Using the spin of an open shell in a 2-RDM bound: 11 electrons in 7 orbitals of the radical cation of trioxidane

H₂O₃⁺, the radical cation of trioxidane (SMILES OOO, with its heavy atoms numbered from the left). Bond lengths in Å: O1–O2 1.30; O2–O3 1.33. We keep 11 electrons in 7 localized ROHF/6-31G* orbitals of the doublet, and freeze the other 14. Filled in the mean field: 1 = σ(O2–O3), 2 = sp(O2), 3 = sp(O3), 4 = π(O1–O2), 5 = π(O2–O3). Half filled: 6 = π*(O1–O2–O3). Empty: 7 = σ*(O2–O3).

H = Σ h_pq E_pq + ½ Σ (pq|rs)(E_pq E_rs − δ_qr E_ps), where E_pq = a_p†a_q + b_p†b_q, and a and b annihilate up and down electrons. Our bounds are for this finite model, defined by these rounded integrals, with h_pq = h_qp, (pq|rs) = (qp|rs) = (rs|pq) and all others zero. Repulsion integrals under 15 were replaced by their mean field. All energies are in millihartree.
h11 = −6986, h22 = −6210, h33 = −5970, h44 = −4681, h55 = −5794, h66 = −5635, h77 = −5927, h12 = −296, h13 = −300, h17 = −122, h23 = 70, h27 = −216, h37 = 341, h45 = −255, h46 = 728, h56 = 118
(11|11) = 849, (11|22) = 591, (11|33) = 553, (11|44) = 370, (11|55) = 594, (11|66) = 590, (11|77) = 752, (22|22) = 953, (22|33) = 305, (22|44) = 409, (22|55) = 380, (22|66) = 672, (22|77) = 560, (33|33) = 918, (33|44) = 260, (33|55) = 686, (33|66) = 377, (33|77) = 619, (44|44) = 675, (44|55) = 282, (44|66) = 480, (44|77) = 349, (55|55) = 701, (55|66) = 434, (55|77) = 619, (66|66) = 652, (66|77) = 554, (77|77) = 744
(12|12) = 33, (13|13) = 32, (15|15) = 40, (16|16) = 29, (17|17) = 219, (24|24) = 18, (26|26) = 91, (27|27) = 47, (35|35) = 87, (36|36) = 16, (37|37) = 62, (46|46) = 128, (56|56) = 95, (57|57) = 31, (67|67) = 27
(11|12) = 42, (11|13) = 38, (11|17) = 50, (11|23) = −16, (11|27) = 60, (11|37) = −74, (11|45) = 33, (11|46) = −123, (11|56) = −19, (22|17) = 186, (22|27) = −29, (22|37) = −52, (22|45) = 58, (22|46) = −156, (22|56) = −129, (33|13) = 18, (33|17) = −172, (33|27) = 47, (33|45) = −20, (33|46) = −49, (33|56) = 140, (44|17) = 72, (44|27) = −16, (44|37) = −26, (44|46) = 107, (44|56) = −74, (55|13) = 23, (55|17) = −122, (55|27) = 47, (55|37) = −17, (55|46) = −71, (55|56) = 113, (66|12) = 17, (66|17) = 130, (66|37) = −43, (66|45) = 40, (66|46) = −103, (66|56) = −96, (77|12) = 20, (77|13) = 23, (77|17) = −17, (77|27) = 46, (77|37) = −46, (77|45) = 18, (77|46) = −109, (77|56) = 21
(12|17) = 20, (12|27) = 34, (13|17) = −21, (13|37) = −39, (15|26) = −21, (15|35) = 24, (15|57) = −20, (15|67) = −24, (16|26) = 25, (16|67) = 22, (17|45) = 34, (17|46) = −44, (17|56) = −114, (24|26) = −39, (25|26) = −32, (26|67) = 20, (35|36) = 36, (35|57) = −18, (37|56) = 17, (45|46) = −34, (45|56) = −25, (46|56) = 22

How cheaply can we narrow the window on the energy E of the lowest doublet, and how much comes from its spin alone? The variational 2-RDM (two-electron reduced density matrix) lower bound, or bootstrap, is a semidefinite program. Its unknowns are the one- and two-body moments (expectation values), and it minimizes ⟨H⟩ under conditions that the true state meets. The moments that it finds, the minimizer, need not be those of any state. They can be taken real, and averaged over spin rotations and the changes of orbitals' signs that leave H unchanged. For an open shell, averaging over rotations makes the program smaller but the bound weaker. We start with the sum rules ⟨N⟩ = 11, ⟨E_pq N⟩ = 11⟨E_pq⟩ and ⟨S²⟩ = ¾, and with ⟨O†O⟩ ≥ 0 for every O that removes two electrons (the P condition), adds two (Q) or moves one (G). Our plan from the start is to take the state with Sz = S in place of the average over rotations. In the first step we compare that with some cheap conditions, and then we set a target for the gap. At each later step we try further conditions, going on to larger ones, up to a limit, if none gains much. We shortlist them by their results, and from that list keep the cheapest that meets the target, or else the cheapest that gains at least three quarters as much as the best.

For orbital 1, say, α1 = a1†a1, β1 = b1†b1, α1′ = 1 − α1, n1 = E11, m1 = 2 − n1, S1 is its spin, and s1 and d1 project on single and double occupation. A configuration lists the number of electrons in each orbital. The upper bound comes from a trial state, here the lowest doublet eigenvector, at −38828.469. Its main configurations, with their weights rounded down, are 2222210 93.0%, 2222120 2.5%, 1222121 2.1%, 0222212 0.95%, 2122121 0.26%, 2212121 0.24%. Numbers are computed in floating point unless they are called proved. Proved bounds are rounded outwards. Unproved energies and gains can be off by 1 in their last digit, as we round them so that they add up. Working uses the printed numbers, an expectation value given without working uses the unrounded moments, and a 0 may be a small number rounded.

Step 1. P, Q and G give −38831.957, which leaves a gap of 3.488. We show a few of the moments, rounded, in units of 10⁻⁴. We mostly pick ones that differ a lot from the trial state's, or that a test below depends on.
moment | meaning | trial state | minimizer
d7 | σ*(O2–O3) doubly occupied | 131 | 160
m1 | holes in σ(O2–O3) | 435 | 481
n7 | electrons in σ*(O2–O3) | 553 | 625
S1·S6 | spin correlation of σ(O2–O3) and π*(O1–O2–O3) | 5 | 32
S6·S7 | spin correlation of π*(O1–O2–O3) and σ*(O2–O3) | −10 | −38
E71 | an electron from σ(O2–O3) to σ*(O2–O3) | −731 | −728
E71E65 | electrons from σ(O2–O3) to σ*(O2–O3) and from π(O2–O3) to π*(O1–O2–O3) | 1979 | 2110
Against the trial state, the minimizer changes the terms of H that move no electrons by +7.96. Among the others, it saves most on moving an electron from σ(O2–O3) to σ*(O2–O3) (−3.30), then two electrons from σ(O2–O3) and π(O2–O3) to π*(O1–O2–O3) and σ*(O2–O3) (−3.00), then a pair from σ(O2–O3) to σ*(O2–O3) (−2.27).

Erdahl's T1 condition is ⟨O†O + OO†⟩ ≥ 0 for any sum O of products of three annihilators. The three-body terms cancel. T2 is like T1, but for products of a creator followed by two annihilators. T2′ extends T2 by letting each of its two squares add its own single annihilators, on any of the same orbitals, to O. Braces limit O to some orbitals. Three sets in braces give the orbitals for each of O's three factors.
A condition's cost is its number of Lagrange multipliers: one for an equation or inequality, and r(r + 1)/2 for each spin block with r rows, which makes 3724 for P, Q and G. Its least eigenvalue is that of its matrix at the current minimizer, in the moments' units, with a row for each distinct product of operators. Its gain is the rise in the bound when we add it and solve again.
Instead of averaging over rotations, we can take the member |ψ⟩ of the multiplet with Sz = S. Its up and down moments are then separate unknowns, the sum rules say that N↑ − 6, N↓ − 5 and S₊ = Σ a_p†b_p annihilate it, and each block has one change in Sz instead of one spin.
To search for good orbitals for a type of condition, we estimate the gains of many choices, solve with up to three of the most promising, and list the best. Other candidates may just take the orbitals of a numbered test. In all we solve with 12 conditions, and list 5.
condition | cost | least eigenvalue | gain
T1 on {1,5,6,7} | 220 | −0.24 | 0.000
T2 on {5,6}†{1,7}{1,2,3,7} | 355 | −27 | 0.413
T2′ on {1,6,7} | 606 | −36 | 0.146
T2′ on {1,6,7}†{1,6,7}{5,6,7} | 1446 | −66 | 0.303
P, Q and G for Sz = S | 10675 | – | 1.699
Taking Sz = S gains most in this table, but we put a low cap on the others' cost. Adding all of T1 instead would gain 0.331 at a cost of 6958. As planned, we take Sz = S from now on, and the gap falls to 1.789. We set a target of 0.15.

Step 2. The unit is now 10⁻⁵.
moment | meaning | trial state | minimizer
s6 | π*(O1–O2–O3) singly occupied | 94614 | 94126
m1n7 | holes in σ(O2–O3) times electrons in σ*(O2–O3) | 6369 | 6910
α5 − β5 | spin density of π(O2–O3) | 5167 | 5560
α6 − β6 | spin density of π*(O1–O2–O3) | 94469 | 93941
E71E65 | electrons from σ(O2–O3) to σ*(O2–O3) and from π(O2–O3) to π*(O1–O2–O3) | 19788 | 20984

The negative eigenvalues of the whole T1 matrix, over spin orbitals, add up to −733 in those units, with most weight on products of the orbitals 577 (29%), 167 (16%), 157 (16%) and 116 (12%). Those of T2 add up to −8553, led by 7†16 (6%), 1†57 (6%), 7†17 (4%) and 1†17 (4%).

To find the numbered tests, we scan thousands of simple inequalities and equations at the minimizer, and pick a few that it breaks, favouring short ones with a large estimated gain.

(1) In a doublet, the spins of σ(O2–O3) and σ*(O2–O3) are correlated equally along every axis, since 3 S1z S7z − S1·S7 has spin 2, which can't couple ½ to ½.
⟨3 S1z S7z − S1·S7⟩ = ⟨−½ α1′α7 + ½ β1′α7 + ½ α1′β7 + a1†b7†b1a7 − ½ β1′β7⟩ = −½(2325) + ½(1143) + ½(1067) + 1224 − ½(2376) = −21.5, which is impossible.

(2) X = β1′ + α6 − β7 takes integer values, so X(X − 1) ≥ 0.
⟨½X(X − 1)⟩ = ⟨β7 + β1′α6 − β1′β7 − α6β7⟩ = 2893 + 2340 − 2376 − 2883 = −26, which is impossible. The trial state gives 13.

We can ask that a few orbitals have a positive reduced density matrix, with only the electron numbers and spins that the other orbitals can complete. Its higher moments are new unknowns, shared with any other condition on those orbitals. Spin-resolved P, Q and G count only the part of O|ψ⟩ whose spin equals its Sz = M ≥ 0. With O′ = [S₊, O] and O″ = [S₊, O′], its squared norm is ⟨O†O⟩ − ⟨O′†O′⟩/(2M + 2) + ⟨O″†O″⟩/(2(2M + 2)(2M + 3)). The quadrupole sum rules say that all two-body operators of spin 2 have zero expectation in a doublet.
We solve with 21 conditions, and list 12. From a long list like this one we also drop some at random, but never the best of all.
condition | cost | least eigenvalue | gain
density matrix of {1,6,7} | 100 | – | 0.053
(2) for every choice of orbitals | 105 | – | 0.023
T2′ on {6}†{7}{1,2} | 216 | −45 | 0.063
quadrupole sum rules | 231 | – | 0.262
T1 on {5}{1,7}{1,2,3,7} | 336 | −172 | 0.103
T1 on {1,3,5,7} | 620 | −140 | 0.086
spin-resolved Q | 1456 | 0 | 0.000
spin-resolved P | 1456 | 26 | 0.000
T1 on {5,6}{1,2,3,7}{1,2,3,7} | 2136 | −347 | 0.683
T2′ on {1,2,6}†{1,2}{6,7} | 2136 | −52 | 0.137
T1 on {1,2,3,5,7} | 2660 | −241 | 0.241
spin-resolved G | 6076 | −49 | 0.185
We keep T1 on {5,6}{1,2,3,7}{1,2,3,7}, and the gap falls to 1.106.

Step 3. The unit is now 10⁻⁴.
moment | meaning | trial state | minimizer
n7 | electrons in σ*(O2–O3) | 553 | 577
s6 | π*(O1–O2–O3) singly occupied | 9461 | 9440
α5 − β5 | spin density of π(O2–O3) | 517 | 525
α6 − β6 | spin density of π*(O1–O2–O3) | 9447 | 9422
E71² | a pair from σ(O2–O3) to σ*(O2–O3) | −1889 | −1942

The negative eigenvalues of T1 add up to −21, led by 157 (24%), 167 (23%), 177 (13%) and 577 (7%). Those of T2 add up to −519, led by 7†67 (4%), 1†17 (4%), 7†17 (4%) and 6†17 (4%).

(3) In a doublet, the spins of π*(O1–O2–O3) and σ*(O2–O3) are correlated equally along every axis, since S6·S7 − 3 S6z S7z has spin 2, which can't couple ½ to ½.
⟨S6·S7 − 3 S6z S7z⟩ = ⟨−½ α6α7 + ½ β6α7 + ½ α6β7 − a6†b7†b6a7 − ½ β6β7⟩ = −½(288) + ½(162) + ½(276) − 7 − ½(144) = −4, which is impossible.

We solve with 19 conditions, and list 12.
condition | cost | least eigenvalue | gain
density matrix of {1,2,6} | 100 | – | 0.031
quadrupole sum rules | 231 | – | 0.206
density matrices of {1,2,6}, {1,5,6}, {1,6,7} and {5,6,7} | 400 | – | 0.119
T2 on {6}†{1,2,5}{1,6,7} | 722 | −4.5 | 0.054
spin-resolved P | 1456 | 3.3 | 0.000
spin-resolved Q | 1456 | 0 | 0.000
T1 on {1,2,3,5,7} | 2660 | −2.4 | 0.011
spin-resolved G | 6076 | −4.3 | 0.134
T1 on {1,2,3,5,6,7} | 8610 | −3.4 | 0.030
T2 on {1,2,3,4,5,6,7}†{6,7}{1,2,5} | 17808 | −5.2 | 0.146
all of T1 | 23016 | −14 | 0.472
T2 on {1,2,5,6,7}†{1,6,7}{1,2,4,5,7} | 39950 | −7.0 | 0.443
The last addition has cut the gain of T1 on {1,2,3,5,7} from 0.241 to 0.011. We keep all of T1, and the gap falls to 0.634.

Step 4. The unit is now 10⁻⁵.
moment | meaning | trial state | minimizer
n7 | electrons in σ*(O2–O3) | 5528 | 5798
α6 − β6 | spin density of π*(O1–O2–O3) | 94469 | 94191
α7 − β7 | spin density of σ*(O2–O3) | 184 | 319
S5·S6 | spin correlation of π(O2–O3) and π*(O1–O2–O3) | 0 | −59
E71² | a pair from σ(O2–O3) to σ*(O2–O3) | −18887 | −19150
Against the trial state, the minimizer changes the terms of H that move no electrons by +2.09. Among the others, it saves most on moving a pair from σ(O2–O3) to σ*(O2–O3) (−0.58), then two electrons from σ(O2–O3) and π(O2–O3) to π*(O1–O2–O3) and σ*(O2–O3) (−0.42), then an electron from σ(O2–O3) to σ*(O2–O3) (−0.41).

The negative eigenvalues of T2 add up to −4191, led by 1†17 (4%), 7†17 (3%), 1†16 (3%) and 7†67 (3%).

(4) In a doublet, the spins of π(O2–O3) and π*(O1–O2–O3) are correlated equally along every axis, since 3 S5z S6z − S5·S6 has spin 2, which can't couple ½ to ½.
⟨3 S5z S6z − S5·S6⟩ = ⟨−½ α5′α6 + ½ β5′α6 + ½ α5′β6 + a5†b6†b5a6 − ½ β5′β6⟩ = −½(114) + ½(5257) + ½(21) + 33 − ½(5269) = −19.5, which is impossible.

(5) X = α5′ + β6 − β5′ takes integer values, so X(X − 1) ≥ 0.
⟨½X(X − 1)⟩ = ⟨β5′ − α5′β5′ + α5′β6 − β5′β6⟩ = 5300 − 69 + 21 − 5269 = −17, which is impossible. The trial state gives 17.3.

We solve with 10 conditions, and list 9.
condition | cost | least eigenvalue | gain
density matrix of {5,6} | 21 | – | 0.014
(5) for every choice of orbitals | 42 | – | 0.008
density matrix of {5,6,7} | 100 | – | 0.053
quadrupole sum rules | 231 | – | 0.234
spin-resolved P | 1456 | 69 | 0.000
spin-resolved Q | 1456 | 0 | 0.000
spin-resolved G | 6076 | −39 | 0.110
T2 on {1,2,5,6,7} | 33350 | −62 | 0.203
T2 on {1,2,5,6,7}†{1,6,7}{1,2,4,5,7} | 39950 | −62 | 0.325
We keep T2 on {1,2,5,6,7}†{1,6,7}{1,2,4,5,7}, and the gap falls to 0.309.

Step 5.
moment | meaning | trial state | minimizer
m3 | holes in sp(O3) | 528 | 598
n7 | electrons in σ*(O2–O3) | 5528 | 5655
α6 − β6 | spin density of π*(O1–O2–O3) | 94469 | 94315
α7 − β7 | spin density of σ*(O2–O3) | 184 | 248
E71² | a pair from σ(O2–O3) to σ*(O2–O3) | −18887 | −18998

The negative eigenvalues of T2 add up to −1796, led by 1†17 (3%), 2†37 (3%), 7†17 (3%) and 1†15 (2%).

(6) In a doublet, the spins of sp(O2) and σ*(O2–O3) are correlated equally along every axis, since 3 S2z S7z − S2·S7 has spin 2, which can't couple ½ to ½.
⟨3 S2z S7z − S2·S7⟩ = ⟨−½ α2′α7 + ½ β2′α7 + ½ α2′β7 + a2†b7†b2a7 − ½ β2′β7⟩ = −½(301) + ½(136) + ½(104) + 135 − ½(222) = −6.5, which is impossible.

We solve with 7 conditions, and list 6.
condition | cost | least eigenvalue | gain
density matrix of {2,3,7} | 100 | – | 0.028
quadrupole sum rules | 231 | – | 0.059
spin-resolved Q | 1456 | 0 | 0.000
spin-resolved P | 1456 | 47 | 0.000
spin-resolved G | 6076 | −18 | 0.022
T2′ on {1,2,3,5,6,7}†{1,3,7}{1,2,3,5,7} | 40026 | −28 | 0.063
We keep the quadrupole sum rules, and the gap falls to 0.250.

Step 6.
moment | meaning | trial state | minimizer
m3 | holes in sp(O3) | 528 | 580
n7 | electrons in σ*(O2–O3) | 5528 | 5628
α6 − β6 | spin density of π*(O1–O2–O3) | 94469 | 94346
α7 − β7 | spin density of σ*(O2–O3) | 184 | 230
E71² | a pair from σ(O2–O3) to σ*(O2–O3) | −18887 | −18989

The negative eigenvalues of T2 add up to −971, led by 1†17 (5%), 2†37 (3%), 1†16 (3%) and 1†15 (3%).

We solve with 8 conditions, and list 7.
condition | cost | least eigenvalue | gain
density matrix of {2,3,7} | 100 | – | 0.016
spin-resolved P | 1456 | 39 | 0.000
spin-resolved Q | 1456 | 0 | 0.000
spin-resolved G | 6076 | −3.2 | 0.005
T2 on {1,2,3,7} | 8432 | −11 | 0.014
T2′ on {1,2,3,5,6,7}†{1,3,7}{1,2,3,5,7} | 40026 | −13 | 0.029
T2 on {1,2,3,4,6,7}†{1,2,3,7}{1,2,3,6,7} | 45480 | −13 | 0.059
We keep T2 on {1,2,3,4,6,7}†{1,2,3,7}{1,2,3,6,7}, and the gap falls to 0.191.

We stop here, at our limit of six steps.

The bound falls short of the target. All three spin-resolved conditions and the quadrupole sum rules, in place of our additions, would leave 1.488. Leaving out each addition in turn would lose 0.000, 0.317, 0.082, 0.033 and 0.059. For comparison, P, Q and G for Sz = S would leave 0.634 with all of T1 at a cost of 23016, or 0.000 with all of T2′ at a cost of 276276.

For the conditions that we kept, the Lagrange multipliers write H as a constant plus terms with nonnegative expectation values (a sum-of-squares certificate, too long to print). Rounding them and the trial state, checking in exact arithmetic and rounding the result outwards proves −38828.661 ≤ E ≤ −38828.469.
Evaluating the certificate in the trial state shows where the remaining gap is, rounded so as to add up: 0.014 in Q, 0.032 in G, 0.073 in all of T1, 0.044 in T2 on {1,2,5,6,7}†{1,6,7}{1,2,4,5,7} and 0.028 in T2 on {1,2,3,4,6,7}†{1,2,3,7}{1,2,3,6,7}. The other conditions have under 0.001 each.